Completing the square for a Coulomb-plus-quadratic potential in three dimensions

(a) A particle in three dimensions has H = −∇² + V with V = 2r² − 1/r (ħ²/2m = 1). E₀ is its lowest energy with angular momentum ℓ = 1. Bound E₀ from below by factorizing H, and from above by a trial state.
(b) As in (a), with V = 2r² − 10/r.

Bounds are rounded outwards (lower ones down, upper ones up). Gaps, and the percentages by which bounds miss, come from the rounded numbers as printed.

(a) Writing ψ = rYf(r), with Y a spherical harmonic, makes f a radial function in 5 dimensions, with ∇²f = f″ + 4f′/r and weight r⁴.

For real W(r), integrating ‖f′ + Wf‖² by parts gives H = A†A + U, with A = d/dr + W and U = V + div W − W², where div W = W′ + 4W/r (it is enough to treat f that vanish near r = 0). As A†A ≥ 0, E₀ ≥ inf U, and a number lies under U if the difference can be written with no negative term.

With W = a, U = 2r² − a² + (4a − 1)/r, and inf U is largest near a = 1.75. For W = 2,
  div W = 8/r and W² = 4
  U = 2r² − 4 + 7/r
  r(U − 37/8) = 2r³ − 69r/8 + 7 = 2r(r − 5/4)² + 5(r − 47/40)² + 31/320 ≥ 0
so E₀ ≥ 37/8 = 4.625.

With W = br + a, U = (2 − b²)r² − 2abr + 5b − a² + (4a − 1)/r, and inf U is largest near a = 0.250 and b = 1.32. For W = 21r/16 + 1/4,
  div W = 105/16 + 1/r and W² = 441r²/256 + 21r/32 + 1/16
  U = 71r²/256 − 21r/32 + 13/2
  U − 6943/1136 = 71r²/256 − 21r/32 + 441/1136 = (71/256)(r − 84/71)² ≥ 0
so E₀ ≥ 6943/1136 > 6.1117.

Upper bound. The mean energy of any trial state is at least E₀. The state f = e^(−a²r²/2) has ⟨rⁿ⁺²⟩/⟨rⁿ⟩ = (n + 5)/(2a²) and ⟨r⟩ = 8/(3√π·a), and kinetic energy 5a²/2. So ⟨H⟩ = 5a²/2 + 5/a² − 4a/(3√π), which has a minimum near a = 1.23, and a = 31/25 gives E₀ ≤ 961/250 + 3125/961 − 124/(75√π) < 6.1631.

So 6.1117 ≤ E₀ ≤ 6.1631, a gap of 1.4% of the kinetic energy (3.78). Numerically (uncertified) E₀ ≈ 6.15804. On the same scale the lower bounds 4.6250 and 6.1117 miss it by 41% and 1.2%, and the upper by 0.13%. In the numerical state, and for the last W, ⟨A†A⟩ makes up 1% of E₀ − 6943/1136 and ⟨U − 6943/1136⟩ the other 99%.

(b) With W = a, U = 2r² − a² + (4a − 10)/r, and inf U is largest near a = 2.85. For W = 3,
  div W = 12/r and W² = 9
  U = 2r² − 9 + 2/r
  r(U + 21/4) = 2r³ − 15r/4 + 2 = 2r(r − 3/4)² + 3(r − 13/16)² + 5/256 ≥ 0
so E₀ ≥ −21/4 = −5.25.

With W = br + a, U = (2 − b²)r² − 2abr + 5b − a² + (4a − 10)/r, and inf U is largest near a = 2.50 and b = 0.565. For W = 3r/5 + 5/2,
  div W = 3 + 10/r and W² = 9r²/25 + 3r + 25/4
  U = 41r²/25 − 3r − 13/4
  U + 37/8 = 41r²/25 − 3r + 11/8 = (41/25)(r − 75/82)² + 1/328 ≥ 0
so E₀ ≥ −37/8 = −4.625.

With W = kr + b + a/r, U = (2 − k²)r² − 2bkr − 2ak − b² + 5k + (−2ab + 4b − 10)/r + (3a − a²)/r², and inf U is largest near a = 0.0553, b = 2.25 and k = 0.805. For W = 4r/5 + 9/4 + 23/(400r),
  div W = 4 + 9/r + 69/(400r²) and W² = 16r²/25 + 18r/5 + 10309/2000 + 207/(800r) + 529/(160000r²)
  U = 34r²/25 − 18r/5 − 2309/2000 − 1007/(800r) + 27071/(160000r²)
  r²(U + 449/100) = 34r⁴/25 − 18r³/5 + 6671r²/2000 − 1007r/800 + 27071/160000 = (34/25)(r² − 45r/34 + 7/20)² + 39r²/34000 + r/800 + 83/32000 ≥ 0
so E₀ ≥ −449/100 = −4.49.

Upper bound. The state f = e^(−ar) has ⟨rⁿ⁺¹⟩/⟨rⁿ⟩ = (n + 5)/(2a), and kinetic energy a². So ⟨H⟩ = a² + 15/a² − 5a, which has a minimum near a = 3.04, and a = 3 gives E₀ ≤ 9 + 5/3 − 15 = −13/3 < −4.333.

A more flexible state does better. Take f = (1 + 3r)φ with φ = e^(−4r), so that f′/φ = −12r − 1. Averaging over the normalized φ², ⟨rⁿ⁺¹⟩/⟨rⁿ⟩ = (n + 5)/8, so ⟨1/r⟩ = 2, ⟨r⟩ = 5/8, ⟨r²⟩ = 15/32, ⟨r³⟩ = 105/256 and ⟨r⁴⟩ = 105/256. Then
  norm = ⟨9r² + 6r + 1⟩ = 135/32 + 15/4 + 1 = 287/32
  kinetic = ⟨144r² + 24r + 1⟩ = 135/2 + 15 + 1 = 167/2
  potential = ⟨18r⁴ + 12r³ + 2r² − 90r − 60 − 10/r⟩ = 945/128 + 315/64 + 15/16 − 225/4 − 60 − 20 = −15745/128
and E₀ ≤ (167/2 − 15745/128)/(287/32) = −5057/1148 < −4.405.

So −4.490 ≤ E₀ ≤ −4.405, a gap of 0.95% of the kinetic energy (8.99). Numerically (uncertified) E₀ ≈ −4.4258. On the same scale the lower bounds −5.250, −4.625 and −4.490 miss it by 9.2%, 2.2% and 0.71%, and the upper bounds −4.333 and −4.405 by 1.0% and 0.23%. In the numerical state, and for the last W, ⟨A†A⟩ makes up 2% of E₀ + 449/100 and ⟨U + 449/100⟩ the other 98%.